Bounds on ground-state correlations in the site-dependent Hubbard model on the dimerized chain at n = 1

Spin-½ electrons move on an infinite one-dimensional lattice with sites A and B in each cell. Each cell's bonds, with the far end's cell offset in brackets, are of two types:
  α (strong): A–B, with t = 1
  β (weak): B–A(1), with t = 0.5
Each site has two bonds.

  H = −Σ_bonds t T_ij + Σ_sites (U/2) q_i²,

with T_ij = Σ_σ (c†_iσ c_jσ + h.c.) and q_i = n_i − 1. Here U = −4 on A; U = 8 on B. There is n = 1 electron per site, and e is the ground-state energy per site. What can be proved about ⟨q(A0)²⟩ and ⟨S(A0)·S(B0)⟩, with S_i the spin at i, and about other local means, in any ground state averaged over the translations and point symmetries of H? Sites are named by position, so B1 is site B of cell 1.

Bounds and proved ranges are rounded outwards (lower ends down, upper ends up). Percentages and ratios come from the printed numbers.

Averaging also over spin rotations and the particle–hole symmetry changes none of the means bounded here. The state's expectation values (moments) have the given density, and obey four more kinds of constraint. Minimizing and maximizing a mean over all symmetric moments that do so is a semidefinite program, whose dual certifies the range.

Positivity: ⟨O†O⟩ ≥ 0 for every O on one bond, and for all linear combinations of the following. Operators are taken from windows: those of radius 0 to 5, counted in bonds, around the site B0 hold 1, 3, 5, 7, 9 and 11 sites. The largest supplies c_i; b_i. That of radius 2 supplies S_i; {n_i, n_i²}; c_i c_i; c†_i c_j; c_i c_j; q_i c_j; S_i c_j; c†_i c_j c_j; S_i S_j; c†_i c_j c_k; S_i c_l. Here a pair i, j is a bond; a triple i, j, k is any three connected sites; l is two bonds from i; b_iσ = (2n_i,−σ − 1)c_iσ. Adjoints and all spin components are included. Positivity is also imposed for all O on the sites A0 B0 A1 and B0 A1 B1. These involve 597 moments and give e ≥ −1.1346.

Energy: a ground state lies below every trial state. Uncorrelated sites, filled at random so as to minimize just the on-site terms, have energy −1. A Hartree–Fock state in a doubled cell (local spins up to 0.48, a net spin of 0.09 per site, densities that differ by up to 1.92 on equivalent sites) gives e ≤ −1.1054. Matrix-product states of bond dimension 16, 40 and 100 give e ≤ −1.1129, −1.1134 and −1.1135. So the moments' energy is held below −1.1135.

Stationarity: ⟨[H, O]⟩ = 0 for every number-conserving O. A search among O of low degree gave 40 independent equations with no new moments, raising the bound to −1.1341. Of four simple examples, the three most violated without stationarity follow. We write P_ij = c†_i↑ c†_i↓ c_j↓ c_j↑ + h.c., X_ij = Σ_σ (c†_iσ c_jσ + h.c.)(n_i,−σ − ½), Y_ij = Σ_σ (c†_iσ c_jσ + h.c.)(n_i,−σ − n_j,−σ)², S_ij = ½ c†_i σ c_j + h.c. (σ being the Pauli matrices) and R_kij = c†_k↑ c†_k↓ (c_i↓ c_j↑ + c_j↓ c_i↑) + h.c.
O = Σ_σ (n_i,−σ − ½) c†_iσ c_jσ − h.c., with i = A1, j = B1, gives after merging equivalent terms
  −1 + 2⟨q(A1)²⟩ − 3⟨T(A1,B1)⟩ − ⟨q(A1) q(B1)⟩ + 4⟨S(A1)·S(B1)⟩ + 2⟨P(A1,B1)⟩ + 4⟨Y(A1,B1)⟩ + 0.5⟨X(A1,A2)⟩ − 0.25⟨q(A1) T(B0,B1)⟩ + ⟨S(A1)·S(B0,B1)⟩ + 0.5⟨R(A1,B0,B1)⟩ = 0.
From the best trial state's unrounded means these terms are about −1.000, 1.891, −1.148, 0.013, −0.060, 0.026, 0.245, −0.008, 0.022, −0.026 and 0.045, which cancel to three decimals. Without stationarity, the moments found at the lowest and highest ⟨q(A0)²⟩ make it −0.25 and 0.34.
O = Σ_σ (n_i,−σ − ½) c†_iσ c_jσ − h.c., with i = B1, j = A1, gives after merging equivalent terms
  −1 + 2⟨q(B1)²⟩ + 3⟨T(A1,B1)⟩ − ⟨q(A1) q(B1)⟩ + 4⟨S(A1)·S(B1)⟩ + 2⟨P(A1,B1)⟩ − 2⟨Y(A1,B1)⟩ + 0.5⟨X(B1,B0)⟩ − 0.25⟨q(B1) T(A1,A2)⟩ + ⟨S(B1)·S(A1,A2)⟩ + 0.5⟨R(B1,A1,A2)⟩ = 0.
From the best trial state's unrounded means these terms are about −1.0000, 0.0889, 1.1485, 0.0128, −0.0600, 0.0256, −0.1226, 0.0032, 0.0082, −0.1210 and 0.0164, which cancel to four decimals. Without stationarity, the moments found at the lowest and highest ⟨q(A0)²⟩ make it −0.01 and −0.28.
O = Σ_σ (n_i,−σ − ½) c†_iσ c_jσ − h.c., with i = A1, j = B0, gives after merging equivalent terms
  −0.5 + ⟨q(A0)²⟩ + ⟨X(A1,A0)⟩ − 3⟨T(B0,A1)⟩ − 0.5⟨q(B0) q(A1)⟩ + 2⟨S(B0)·S(A1)⟩ + ⟨P(B0,A1)⟩ + 4⟨Y(B0,A1)⟩ − 0.5⟨q(A1) T(B0,B1)⟩ + 2⟨S(A1)·S(B0,B1)⟩ + ⟨R(A1,B0,B1)⟩ = 0.
From the best trial state's unrounded means these terms are about −0.50, 0.95, 0.02, −0.79, 0.01, −0.03, 0.02, 0.24, 0.04, −0.05 and 0.09, which cancel to two decimals. Without stationarity, the moments found at the lowest and highest ⟨q(A0)²⟩ make it −0.21 and 0.21.

Stability: the state is a ground state of H − μN for some chemical potential μ, so ⟨O†[H − μN, O]⟩ ≥ 0. This is imposed for linear combinations of one-site operators from the window of radius 2. Particle–hole symmetry allows μ = 0, so they may add or remove particles. For Hermitian O it is the sum rule ⟨[O, [H, O]]⟩ ≥ 0:
  O = q(A1) gives ⟨T(A1,B1)⟩ + 0.5⟨T(B0,A1)⟩ ≥ 0.

The table has the proved ranges as constraints are added, and then as some are weakened again.
constraints | ⟨q(A0)²⟩ | ⟨S(A0)·S(B0)⟩ | seconds
single bonds and energy | 0.538 to 0.992 | −0.333 to 0.018 | <0.1
positivity and energy | 0.823 to 0.976 | −0.096 to 0.003 | 2
+ stationarity | 0.848 to 0.962 | −0.077 to 0.000 | 2
+ stability | 0.848 to 0.962 | −0.077 to 0.000 | 2
all four, with the mean-field ceiling −1.1054 | 0.830 to 0.968 | −0.090 to 0.003 | 2
no energy ceiling | 0.723 to 0.975 | −0.162 to 0.011 | 2
no energy ceiling and no stability | 0.000 to 1.000 | −0.528 to 0.250 | 1
For ⟨q(A0)²⟩, stationarity narrows the range by 25%. With no ceiling it is 2.2 times as wide, and there stability cuts 75% of the range. For ⟨S(A0)·S(B0)⟩, stationarity narrows the range by 22%. With no ceiling it is 2.2 times as wide, and there stability cuts 78% of the range.

With all constraints, the proved ranges are these, beside uncertified values.
mean | bonds apart | proved range | best trial state | mean field
⟨q(A0)²⟩ | 0 | 0.848 to 0.962 | 0.946 | 0.963
⟨q(B0)²⟩ | 0 | 0.036 to 0.093 | 0.044 | 0.036
⟨T(A0,B0)⟩ | 1 | 0.342 to 0.631 | 0.383 | 0.332
⟨T(B0,A1)⟩ | 1 | 0.212 to 0.554 | 0.262 | 0.194
⟨T(B0,A2)⟩ | 3 | −0.400 to 0.301 | −0.028 | −0.009
⟨S(A0)·S(B0)⟩ | 1 | −0.077 to 0.000 | −0.015 | −0.002
⟨S(B0)·S(A1)⟩ | 1 | −0.056 to 0.005 | −0.016 | −0.005
⟨S(A0)·S(A1)⟩ | 2 | −0.014 to 0.018 | 0.001 | 0.0002
⟨S(B0)·S(B1)⟩ | 2 | −0.472 to 0.221 | −0.389 | −0.175
⟨S(B0)·S(A2)⟩ | 3 | −0.106 to 0.100 | 0.000 | 0.005
⟨q(A0) q(B0)⟩ | 1 | −0.056 to 0.003 | −0.013 | −0.009
⟨q(B0) q(A1)⟩ | 1 | −0.052 to 0.018 | −0.018 | −0.026
⟨q(A0) q(A1)⟩ | 2 | −0.928 to 0.658 | −0.521 | −0.927
⟨q(B0) q(B1)⟩ | 2 | −0.012 to 0.013 | 0.00002 | −0.001
⟨P(A0,B0)⟩ | 1 | −0.003 to 0.055 | 0.013 | 0.001
⟨P(B0,A1)⟩ | 1 | −0.017 to 0.050 | 0.018 | 0.001

The sign of the spin correlation is left open for ⟨S(A0)·S(B0)⟩, ⟨S(B0)·S(A1)⟩, ⟨S(A0)·S(A1)⟩, ⟨S(B0)·S(B1)⟩ and ⟨S(B0)·S(A2)⟩. The ranges prove, for instance, ⟨q(A0)²⟩ > ⟨q(B0)²⟩. They exclude the mean-field value of ⟨q(A0)²⟩, ⟨T(A0,B0)⟩ and ⟨T(B0,A1)⟩. The energy itself is known to 18% of the 0.1135 gained over the uncorrelated sites: −1.1341 ≤ e ≤ −1.1135.